Weighted clusters for the spin-1/2 ring-exchange model on the bilayer kagome lattice, J = (1, 0.6), K = 0.3

Spins 1/2 sit on the infinite bilayer kagome lattice. Its 2D cell has six sites (A1 to A6), and A2(0,1) is A2 shifted by (0,1) cells. Each cell's 15 bonds form two symmetry classes:
class 1, J₁ = 1: A1–A2, A1–A2(0,1), A1–A3, A1–A3(−1,1), A2–A3, A2–A3(−1,0), A4–A5, A4–A5(−1,1), A4–A6, A4–A6(0,1), A5–A6, A5–A6(1,0) (in a layer, making separate nets)
class 2, J₂ = 0.6: A1–A4, A2–A6, A3–A5 (rungs, making dimers)
H = Σ J Sᵢ·Sⱼ + K Σ R counts each bond once, with K = 0.3 and ħ = 1. Each cell has a term R on the rings A1–A2–A6–A4, A1–A2(0,1)–A6(0,1)–A4, A1–A3(−1,1)–A5(−1,1)–A4, A1–A3–A5–A4, A2–A3(−1,0)–A5(−1,0)–A6 and A2–A3–A5–A6. It is the cyclic permutation of the four spins plus its inverse. Bound the ground-state energy per site, e.

Bounds are rounded outwards (lower ones down, upper ones up), and a tiny safety margin can shift even round values. Unless stated otherwise, gaps and percentages come from the printed numbers.

Let c₁, c₂ be the means of ⟨S·S⟩ over each class and r that of ⟨R⟩ over the rings. Then e = 2c₁ + 0.3 c₂ + 0.3 r. One bond has S·S = −3/4, 1/4 at total spin 0, 1, with levels −0.75, 0.25 in class 1; −0.45, 0.15 in class 2. R lies between −2 and 2. Term by term, e ≥ −2 × 0.75 − (1/2) × 0.45 − 0.6 = −2.3250.

Any state bounds e from above. These repeat a unit along the given cell vectors, perhaps with commuting or disjoint gates on top, so that interval arithmetic can evaluate them on the infinite lattice.
optimized unit | repeated by | e ≤
six unentangled spins | (1,0) (0,1) | −0.325 + 10⁻⁶
two 12-site clusters | (2,0) (0,2) | −0.5577
one 16-site and one 2-site cluster joined by two 4-site and two 3-site gates | (1,1) (1,−2) | −0.6026

For Anderson's cluster bound, spread one cell's total couplings, 12 for c₁, 1.8 for c₂ and 1.8 for r, over the matching terms in a cluster, to make an operator W. Averaged over its symmetry copies, ⟨W⟩ = 6e in the ground state, so e ≥ λ/6 for its lowest eigenvalue λ. The weights can be tuned, and other terms added with weights that cancel over equivalent places, since neither changes that average. These are six of 44 clusters tried with tuned weights, each the best trade-off of bound and simplicity in its size range, except IV, picked as a weaker contrast:
I, a class-1 triangle with three of its nine neighbours: A1, A2, A3, A4, A5, A6
II, a square with four of its ten neighbours: A1, A2, A6, A4, A3, A5, A3(−1,1), A5(−1,1)
III, a class-2 bond with its eight neighbours: A1, A4, A2, A3, A5, A6, A2(0,1), A6(0,1), A3(−1,1), A5(−1,1)
IV, a class-1 hexagon with six of its twelve neighbours: A1, A3, A2(1,0), A1(1,0), A3(0,1), A2(0,1), A4, A5, A4(1,0), A5(0,1), A6(1,0), A6(0,1)
V, a square with nine of its ten neighbours: A1, A2, A6, A4, A3, A5, A3(−1,1), A5(−1,1), A2(0,1), A6(0,1), A3(−1,0), A5(−1,0), A1(0,−1)
VI, a square with its ten neighbours: A1, A2, A6, A4, A3, A5, A3(−1,0), A5(−1,0), A3(−1,1), A5(−1,1), A1(0,−1), A2(0,1), A4(0,−1), A6(0,1)

The table has certified lower bounds on e, with the number of free weights in brackets. The gap is from a row's best bound to the best trial state's energy, relative to 0.6776, that state's depth below the infinite-temperature energy 0.075.
cluster | sites | bonds by class | equal weights | tuned weights | added pair terms | added four-site terms | gap | seconds
I | 6 | 6+3 | −0.9251 | none free | none free | none free | 48% | <0.1
II | 8 | 8+4 | −0.9090 | −0.8531 (9) | −0.8504 (12) | −0.8181 (48) | 32% | 0.3
III | 10 | 12+5 | −0.8829 | −0.7792 (3) | −0.7781 (4) | −0.7715 (13) | 25% | 1
IV | 12 | 12+6 | −1.0413 | none free | none free | none free | 65% | 0.2
V | 13 | 16+6 | −0.8857 | −0.7643 (26) | −0.7555 (71) | not run | 23% | 13
VI | 14 | 18+7 | −0.8487 | −0.7497 (11) | −0.7423 (19) | not run | 21% | 3
On VI, tuned weights close 40% of the gap from −0.8487 and added pair terms 3.0%. The 10 sites of III beat the 12 of IV by 0.2698.

Number the sites of VI from 1 to 14. Each row's terms share its weight evenly.
for | terms | equal weight | mean in a ground state of that W | tuned weight
c₁ | 1–2, 3–4 | 4/3 | −0.262 | 2.74
c₁ | 1–5, 2–5, 3–6, 4–6 | 8/3 | −0.185 | 2.94
c₁ | 1–9, 2–7, 3–8, 4–10 | 8/3 | −0.213 | 2.69
c₁ | 1–12, 2–11, 3–13, 4–14 | 8/3 | −0.213 | 2.69
c₁ | 7–11, 8–13, 9–12, 10–14 | 8/3 | −0.250 | 0.94
c₂ | 1–4, 2–3 | 18/35 | 0.071 | 1.22
c₂ | 5–6 | 9/35 | −0.504 | 0.03
c₂ | 7–8, 9–10 | 18/35 | −0.221 | 0.27
c₂ | 11–13, 12–14 | 18/35 | −0.221 | 0.28
r | 1–2–3–4 | 0.2 | −0.617 | 0.51
r | 1–5–6–4, 2–5–6–3 | 0.4 | −1.389 | 0.41
r | 1–9–10–4, 2–7–8–3 | 0.4 | −0.871 | 0.43
r | 1–12–14–4, 11–2–3–13 | 0.4 | −0.871 | 0.42
r | 11–7–8–13, 12–9–10–14 | 0.4 | −1.883 | 0.03
Equal weights let r be −1.883 on 11–7–8–13 but −0.617 on the equivalent 1–2–3–4. Tuning gives these two terms the weights 0.015 and 0.51, and both means become −1.001 in a mixture of the tuned W's lowest states. For total Sᶻ = 0, 1, 2, 3, 4, W's lowest levels are −4.4998, −4.4965, −4.3745, −4.1523, −3.9625, and no other sector goes below the least of them. With these rounded weights, interval Cholesky factorization proves W ≥ −4.4998, so e ≥ −0.7500. The table's −0.7497 comes from a separate certificate, with the weights tuned to seven decimals.

That optimum still tells apart operators that the lattice makes equivalent. Added terms equalize the sets (a), (b) and (c) in turn, each the best of up to four tried, using six of the eight further free weights.
set | added terms | mean just before its turn | weight
(a) | S·S on 1–3, 2–4 | 0.013 | 0.288
(a) | S·S on 1–6, 2–6, 3–5, 4–5 | 0.003 | 0.009
(a) | S·S on 1–10, 2–8, 3–7, 4–9 | 0.009 | −0.001
(a) | S·S on 1–14, 2–13, 3–11, 4–12 | 0.009 | −0.001
(a) | S·S on 7–13, 8–11, 9–14, 10–12 | −0.047 | −0.295
(b) | S·S on 1–13, 2–14, 3–12, 4–11 | 0.013 | 0.41
(b) | S·S on 5–8, 5–10, 6–7, 6–9 | −0.042 | −0.41
(c) | S·S on 1–8, 2–10, 3–9, 4–7 | −0.006 | 0.41
(c) | S·S on 5–13, 5–14, 6–11, 6–12 | −0.064 | −0.41
The 14 earlier weights are now 2.544, 3.342, 2.795, 2.795, 0.524, 1.23, 0.018, 0.276, 0.276, 0.487, 0.406, 0.444, 0.445, 0.018. With this rounding, W ≥ −4.4545, so e ≥ −0.7425, a gain of 0.0075. With unrounded weights, the three steps bring 47%, 25% and 28% of the gain. The table's −0.7423 comes from a separate certificate, with all 19 free weights tuned to seven decimals.

The best lower bound is the table's entry for VI with added pair terms, whose certificate isn't printed. So −0.7423 ≤ e ≤ −0.6026, which is 0.2776 to 0.4173 below the unentangled state's −0.325. Diagonalizing 18 sites with periods (1,1) (1,−2) gives an uncertified −0.6681.
uncertified mean | optimum of cluster VI | best trial state | difference × coefficient in e
c₁ | −0.2044 | −0.1728 | 0.0632
c₂ | −0.1250 | −0.0952 | 0.0089
r | −0.9865 | −0.7616 | 0.0675
The last column adds up to 0.1396, which differs from cluster VI's gap of 0.1397 owing to rounding.

Retuning cluster V, without added terms, at other values of K gives these bounds, beside its uncertified means:
K | e ≥ | c₁ | c₂ | r
−0.3 | −0.8506 | −0.17 | −0.52 | 1.18
−0.1 | −0.6315 | −0.20 | −0.46 | 0.98
0.1 | −0.5757 | −0.22 | −0.16 | −0.81
0.5 | −0.9746 | −0.20 | −0.14 | −1.07
0.7 | −1.1924 | −0.19 | −0.14 | −1.10
1.1 | −1.6375 | −0.18 | −0.14 | −1.12
Used as a trial state at another K, the original ground state has energy e + (r)(K − 0.3), which can't be below that row's bound. Since e ≤ −0.6026, K = 1.1 gives r ≥ (−1.6375 + 0.6026)/0.8 ≥ −1.294 and K = 0.1 gives r ≤ (−0.5757 + 0.6026)/(−0.2) ≤ −0.134.